Quantum free energy of three quartic wells in a row at T = 1/2

With ħ and Boltzmann's constant 1, H = (p_x² + p_y² + p_z²)/2 + V on the whole of space, and V = (1/2)x² − (1/4)xy + (1/2)y² − (1/4)yz + (1/2)z² + (1/2)x⁴ + (1/2)y⁴ + (1/2)z⁴. Bound F = −T ln Z, where Z = tr e^(−H/T).

Bounds are rounded outwards (lower ones down, upper ones up), and the gaps between them come from the printed numbers, unless stated otherwise.

Take a Gaussian state centred at 0 with covariances [5/16, 0, 0; 0, 5/16, 0; 0, 0, 5/16] in position and [10/11, 0, 0; 0, 10/11, 0; 0, 0, 10/11] in momentum. By Wick, ⟨x⁴⟩ = 75/256, ⟨y⁴⟩ = 75/256, ⟨z⁴⟩ = 75/256, ⟨x²⟩ = 5/16, ⟨xy⟩ = 0, ⟨y²⟩ = 5/16, ⟨yz⟩ = 0 and ⟨z²⟩ = 5/16, so ⟨H⟩ = 15/11 + 75/512 + 75/512 + 75/512 + 5/32 + 5/32 + 5/32 = 12795/5632. The covariances' product has eigenvalues (n + ½)² = 25/88, 25/88, 25/88, and those Bose occupations give the entropy S = Σ[(n + 1)ln(n + 1) − n ln n] ≈ 0.4383. Any state has ⟨H⟩ − TS ≥ F (Gibbs–Bogoliubov), so F ≤ 2.0527.

Oscillator states |n,m,l⟩ of frequencies 5/3, 5/3 and 5/3 have ⟨H⟩ = (27/100)n² + (27/100)m² + (27/100)l² + (421/300)n + (421/300)m + (421/300)l + 421/200, whose lowest values are 2.105, 3.778, 3.778, 3.778, 5.452, 5.452, 5.452. By Peierls's inequality their Boltzmann factors sum to at most Z, so all those with n, m, l ≤ 9 together give F ≤ 2.0525.

From below, V = (9/10)x² − (1/4)xy + (9/10)y² − (1/4)yz + (9/10)z² − 6/25 + P with P = (1/2)(x² − 2/5)² + (1/2)(y² − 2/5)² + (1/2)(z² − 2/5)² ≥ 0. Dropping P lowers every level, and leaves a harmonic well with floor −6/25, Hessian [9/5, −1/4, 0; −1/4, 9/5, −1/4; 0, −1/4, 9/5] and ω² = (36 − 5√2)/20, 9/5, (36 + 5√2)/20. The floor plus Σ T ln(2 sinh(ω/2T)), about −0.24000 + 0.55406 + 0.63543 + 0.70645, gives F ≥ 1.6559.

Another split, picked for its gap in a larger basis, is V = (17/6)x² − (1/4)xy + (17/6)y² − (1/4)yz + (17/6)z² − 49/6 + P with P = (1/2)(x² − 7/3)² + (1/2)(y² − 7/3)² + (1/2)(z² − 7/3)². Now keep P, and let Π project on the harmonic well's states of few quanta. The levels of ΠHΠ bound F from above. Replacing P by the smaller PΠ(ΠPΠ)⁻¹ΠP (Bazley–Fox) bounds it from below, and changes only finitely many harmonic levels, so the rest sum exactly. Gaps are relative to the estimated mean energy above V's minimum, Δ ≈ 2.27.
quanta | states | F ≥ | F ≤ | gap/Δ | time
1 | 4 | −0.796 | 2.246 | 134% | <0.01 s
2 | 10 | 1.133 | 2.057 | 41% | 0.01 s
3 | 20 | 1.974 | 2.037 | 2.8% | 0.02 s
4 | 35 | 2.0230 | 2.0285 | 0.24% | 0.03 s
6 | 84 | 2.02604 | 2.02637 | 0.015% | 0.08 s
8 | 165 | 2.026156 | 2.026184 | 0.0012% | 0.3 s
11 | 364 | 2.0261655 | 2.0261665 | 4.4×10⁻⁵% | 1 s
With 20 states the first levels lie in [2.07, 2.10], [3.58, 3.62], [3.69, 3.73], [3.80, 3.84], [4.05, 5.51], [4.22, 5.60], [4.29, 5.70]. With the first split, 84 states would leave an unrounded gap of 0.12% of Δ. That split's harmonic bound beats the first row's lower bound.

These are the bounds on F over a range of temperatures, with each simple method's parameters chosen anew.
T | harmonic: F ≥ | 364 states | Gaussian: F ≤ | Peierls: F ≤
1 | 0.894 | [1.470, 1.471] | 1.535 | 1.522
1/2 | 1.655 | [2.026, 2.027] | 2.053 | 2.053
1/4 | 1.761 | [2.083, 2.084] | 2.106 | 2.105
1/8 | 1.765 | [2.084, 2.085] | 2.106 | 2.105